Seven quantum particles joined as a network of 10 bonds: bounds from springs

Seven distinguishable particles of mass 1 move in the three-dimensional continuum at zero total momentum. They are bonded along 13, 14, 16, 23, 24, 34, 35, 45, 47, 56, and H = Σpᵢ²/2mᵢ + Σ_bonds v(r), with ħ = 1. Bound the ground-state energy E for v = −1/r and v = r⁴.

Bounds are rounded outwards (lower ones down, upper ones up), and the constants in their formulas in the safe direction. Percentages come from the printed numbers.

If the kinetic energy is at least Σap², with each p conjugate to its bond, then E is at least the sum of the lowest levels e(a) of ap² + v. The naive split divides each particle's 1/2m equally among its bonds. Any springs kr²/2 on the bonds give a split that wastes nothing: if their ground state has ⟨r²⟩ = (3/2)D on a bond, then a = kD²/2 and p = Σₗ⟨rₗ·r⟩pₗ/⟨r²⟩ (optimized Hall–Post). In the tables D, a and e are rounded down in turn, and sums count each bond of a row. For k = 1 the normal modes' z = ω² solve (z − 3)(z⁵ − 17z⁴ + 105z³ − 287z² + 340z − 140) = 0, and are 0.916, 1.51, 3, 3.09, 5.31, 6.17, so Σω = ΣD ≈ 10.46.
bonds | naive a | D | a
13, 35 | 1/6 + 1/8 = 7/24 | 0.99208 | 0.49211
14, 45 | 1/6 + 1/10 = 4/15 | 0.97157 | 0.47197
16, 56 | 1/6 + 1/4 = 5/12 | 1.13042 | 0.63892
23 | 1/4 + 1/8 = 3/8 | 1.06617 | 0.56835
24 | 1/4 + 1/10 = 7/20 | 1.04761 | 0.54874
34 | 1/8 + 1/10 = 9/40 | 0.87523 | 0.38301
47 | 1/10 + 1/2 = 3/5 | 1.28734 | 0.82862

For v = −1/r, scaling gives e(a) = −0.25/a. The best springs obey k ∝ 1/D^(3/2), solved by iteration (0.06 s) and rounded.
bond | naive e | e at k = 1 | tuned k | D | a | e
13 (×2) | −0.8572 | −0.5081 | 0.78 | 1.1361 | 0.5033 | −0.4968
14 (×2) | −0.9375 | −0.5297 | 0.8 | 1.1208 | 0.5024 | −0.4977
16 (×2) | −0.6000 | −0.3913 | 0.5 | 1.5295 | 0.5848 | −0.4275
23 | −0.6667 | −0.4399 | 0.65 | 1.2836 | 0.5354 | −0.4670
24 | −0.7143 | −0.4556 | 0.66 | 1.2703 | 0.5325 | −0.4695
34 | −1.1112 | −0.6528 | 1 | 0.9634 | 0.4640 | −0.5388
47 | −0.4167 | −0.3018 | 0.24 | 2.5029 | 0.7517 | −0.3326
Summing over bonds gives E ≥ −7.6983 (naive), −4.7083 (k = 1) and −4.6519 (tuned k). Parabolas α + 0.109 kr²/2 that touch v lie above it, so envelope theory gives Σα + (3/2)Σω ≤ −6.1932 + 12.4985 × √0.109, and E ≤ −2.0668. A Gaussian with variances sD has ⟨H⟩ ≤ 3.1247/s − 7.0240/√s, so E ≤ −3.9473 at s = 0.792. Write it as exp(−ρ²/4s). Any function of this hyperradius ρ sees at most −0.69438∇² − 28.538/ρ in 18 dimensions, the operator that reproduces those terms, so E ≤ −4.0583.
Thus −4.6519 ≤ E ≤ −4.0583. Relative to the best upper bound, the three splits fall short by 90%, 16% and 15%, and the envelope misses by 49%. Tuning the springs closes 9% of the gap left at k = 1.

For v = r⁴, scaling gives e(a) ≥ 3.79967 a^(2/3). The best springs obey k ∝ D, solved by iteration (0.06 s) and rounded.
bond | naive e | e at k = 1 | tuned k | D | a | e
13 (×2) | 1.671 | 2.3683 | 0.84 | 1.08307 | 0.49267 | 2.3701
14 (×2) | 1.574 | 2.3033 | 0.82 | 1.06288 | 0.46318 | 2.2746
16 (×2) | 2.119 | 2.8186 | 0.92 | 1.19010 | 0.65151 | 2.8555
23 | 1.975 | 2.6070 | 0.88 | 1.14853 | 0.58041 | 2.6438
24 | 1.887 | 2.5467 | 0.87 | 1.12904 | 0.55450 | 2.5645
34 | 1.405 | 2.0039 | 0.75 | 0.97106 | 0.35360 | 1.9000
47 | 2.703 | 3.3520 | 1 | 1.29754 | 0.84180 | 3.3875
Summing over bonds gives E ≥ 18.698 (naive), 25.4900 (k = 1) and 25.4962 (tuned k). Parabolas α + 3.92 kr²/2 that touch v lie below it, so envelope theory gives Σα + (3/2)Σω ≥ −7.244 + 14.656 × √3.92, and E ≥ 21.773. A Gaussian with variances sD has ⟨H⟩ ≤ 3.6643/s + 189.89 s², so E ≤ 25.819 at s = 0.213. Functions of its hyperradius see at most −0.81429∇² + 0.52748 ρ⁴ in 18 dimensions, so E ≤ 25.734.
Thus 25.4962 ≤ E ≤ 25.734. Relative to the best upper bound, the three splits fall short by 27%, 0.95% and 0.92%, and the envelope misses by 15%. Tuning the springs closes 3% of the gap left at k = 1.